15 strictly correlated electrons in a power-law dot with a power-law core

In the continuous plane, 15 electrons have a density ρ that is the sum of a part ∝ (1 + r²/4)⁻⁵, holding 8, and a part ∝ (1 + r²/36)⁻⁵, holding 7. Pairs at distance d repel with w = 1/d. V is the least mean repulsion of any plan, a joint distribution of the 15 positions with density ρ.

Bounds on V and on integrals are rounded outwards (lower ones down, upper ones up), and percentages come from the printed numbers unless stated otherwise. The tangent's constant term is rounded down.

For a closed-form bound, project each position stereographically to a unit vector X in three dimensions, with r = 1 on the equator. Then 1/d = cc′/|X − X′| for c² = 2/(1 + r²). By its tangent in |X − X′|² near 1.45², 1/|X − X′| is at least 0.7064 + 0.328 X·X′. The pair sums are squares of Σc and ΣcX less self-terms, and a mean square is at least the squared mean. With ∫ρc ≥ 12.33, ∫ρc² ≤ 12.01 and |∫ρcX| ≥ 0.53, this gives V ≥ ½[0.7064(12.33² − 12.01) + 0.328(0.53² − 12.01)] ≥ 47.5.

Upper bounds. The mean number N(r) within r is 1, 2, … at r = 0.349, 0.513, 0.655, 0.792, 0.933, 1.09, 1.26, 1.46, 1.71, 2.03, 2.44, 2.96, 3.66, 4.76. Cut ρ into 1500 thin annuli of equal weight, deal them into 100 equally likely configurations, optimize each one's angles and rotate it at random. Placing electrons at N(r) = t, 1 + t, 2 + t, … for 0 < t < 1 gives V ≤ 53.231, the zigzag t, 2 − t, 2 + t, 4 − t, 4 + t, … gives 53.090, and annealing the deal gives 53.040 (6 s).

Lower bounds. Suppose w ≥ g = u(r) + u(r′) + Σ_{l≤L} K_l(r, r′) cos lθ at all radii and mutual angles θ, where each kernel K_l is positive semidefinite. Summed over all pairs and self-pairs, its term is a sum of squared multipole moments, which average at least those of ρ (zero for l > 0). So V ≥ 14∫ρu + ½∬ρρK₀ − ½Σ∫ρK_l(r, r). A semidefinite program finds g in 20 radial splines, and interval arithmetic checks it everywhere, lowering it slightly where needed. Gaps to the best plan are relative to its repulsion:
L | unknowns | V ≥ | gap | time | g at r = r′ = 1.4
0 | 210 | 39.500 | 26% | 5 s | 0.357
1 | 420 | 48.964 | 7.7% | 11 s | 0.502 + 0.204 cos θ
2 | 630 | 51.824 | 2.3% | 10 s | 0.582 + 0.313 cos θ + 0.088 cos 2θ
3 | 840 | 52.733 | 0.58% | 12 s | 0.630 + 0.384 cos θ + 0.141 cos 2θ + 0.039 cos 3θ
4 | 1050 | 52.959 | 0.15% | 14 s | 0.658 + 0.428 cos θ + 0.175 cos 2θ + 0.063 cos 3θ + 0.015 cos 4θ
6 | 1470 | 52.992 | 0.090% | 28 s | 0.670 + 0.449 cos θ + 0.190 cos 2θ + 0.076 cos 3θ + 0.024 cos 4θ + 0.005 cos 5θ
8 | 1890 | 52.994 | 0.087% | 44 s | 0.670 + 0.449 cos θ + 0.190 cos 2θ + 0.076 cos 3θ + 0.024 cos 4θ + 0.006 cos 5θ
Terms of g under 0.0005 in size are left out.

So 52.994 ≤ V ≤ 53.040. What follows is uncertified. In the best plan, multipole fluctuations account for 6% of the unrounded gap (l = 1), 3% (l = 2), 9% (l = 3), 4% (l = 4) and 2% (l = 5). The rest is any other l, w − g on the plan's pairs, and discretization.

The bound's derivative approximates the Kantorovich potential v = δV/δρ; a trap −v would balance the repulsion. The last three columns are averages over the best plan, for an electron at r and for the count within r:
r | N(r) | ρ | v − v(7.2) | r² × outward force | distance to nearest neighbour | count's variance
0.15 | 0.19 | 2.7 | 10.8 | 0.04 | 0.67 | 0.2
0.27 | 0.61 | 2.6 | 10.5 | 0.19 | 0.66 | 0.2
0.53 | 2.12 | 2.1 | 9.62 | 1.14 | 0.68 | 0.5
0.75 | 3.69 | 1.5 | 8.65 | 2.51 | 0.71 | 0.4
0.96 | 5.18 | 1.1 | 7.70 | 4.02 | 0.79 | 0.4
1.2 | 6.68 | 0.75 | 6.69 | 5.70 | 0.88 | 0.4
1.5 | 8.17 | 0.46 | 5.61 | 7.44 | 1.0 | 0.4
2 | 9.91 | 0.23 | 4.22 | 9.48 | 1.2 | 0.4
2.6 | 11.33 | 0.12 | 3.06 | 11.01 | 1.6 | 0.3
3.6 | 12.93 | 0.055 | 1.82 | 12.31 | 2.4 | 0.4
5.5 | 14.39 | 0.012 | 0.584 | 13.33 | 4.0 | 0.2
7.2 | 14.80 | 0.0029 | 0 | 13.74 | 5.5 | 0.2

How closely the rounded series for g follow w at r = r′ = 1.4 (rounded and not yet lowered, they can slightly exceed it):
θ | w | L = 1 | L = 2 | L = 4 | L = 8
15° | 2.736 | 0.699 | 0.961 | 1.275 | 1.336
30° | 1.380 | 0.679 | 0.897 | 1.109 | 1.137
45° | 0.933 | 0.646 | 0.803 | 0.901 | 0.906
60° | 0.714 | 0.604 | 0.695 | 0.714 | 0.715
75° | 0.587 | 0.555 | 0.587 | 0.580 | 0.586
90° | 0.505 | 0.502 | 0.494 | 0.498 | 0.504
105° | 0.450 | 0.449 | 0.425 | 0.448 | 0.449
120° | 0.412 | 0.400 | 0.382 | 0.412 | 0.412
150° | 0.370 | 0.325 | 0.355 | 0.367 | 0.369
180° | 0.357 | 0.298 | 0.357 | 0.357 | 0.353

Each program's dual is a relaxed pair distribution. In any plan 15 + 2⟨Σ_{i<j} cos lθ⟩ is a mean square, but these distributions need to keep it nonnegative only for l ≤ L:
l | L = 1 | L = 2 | L = 4 | L = 8 | plan
1 | 0.4 | 0.1 | 0.3 | 0.3 | 0.2
2 | −184 | 1.9 | 0.6 | 0.4 | 0.2
3 | 55 | −160 | 4 | 5 | 3
4 | 194 | 78 | 5 | 3 | 4
5 | −43 | 23 | −55 | 12 | 5
6 | −133 | 144 | 84 | 41 | 111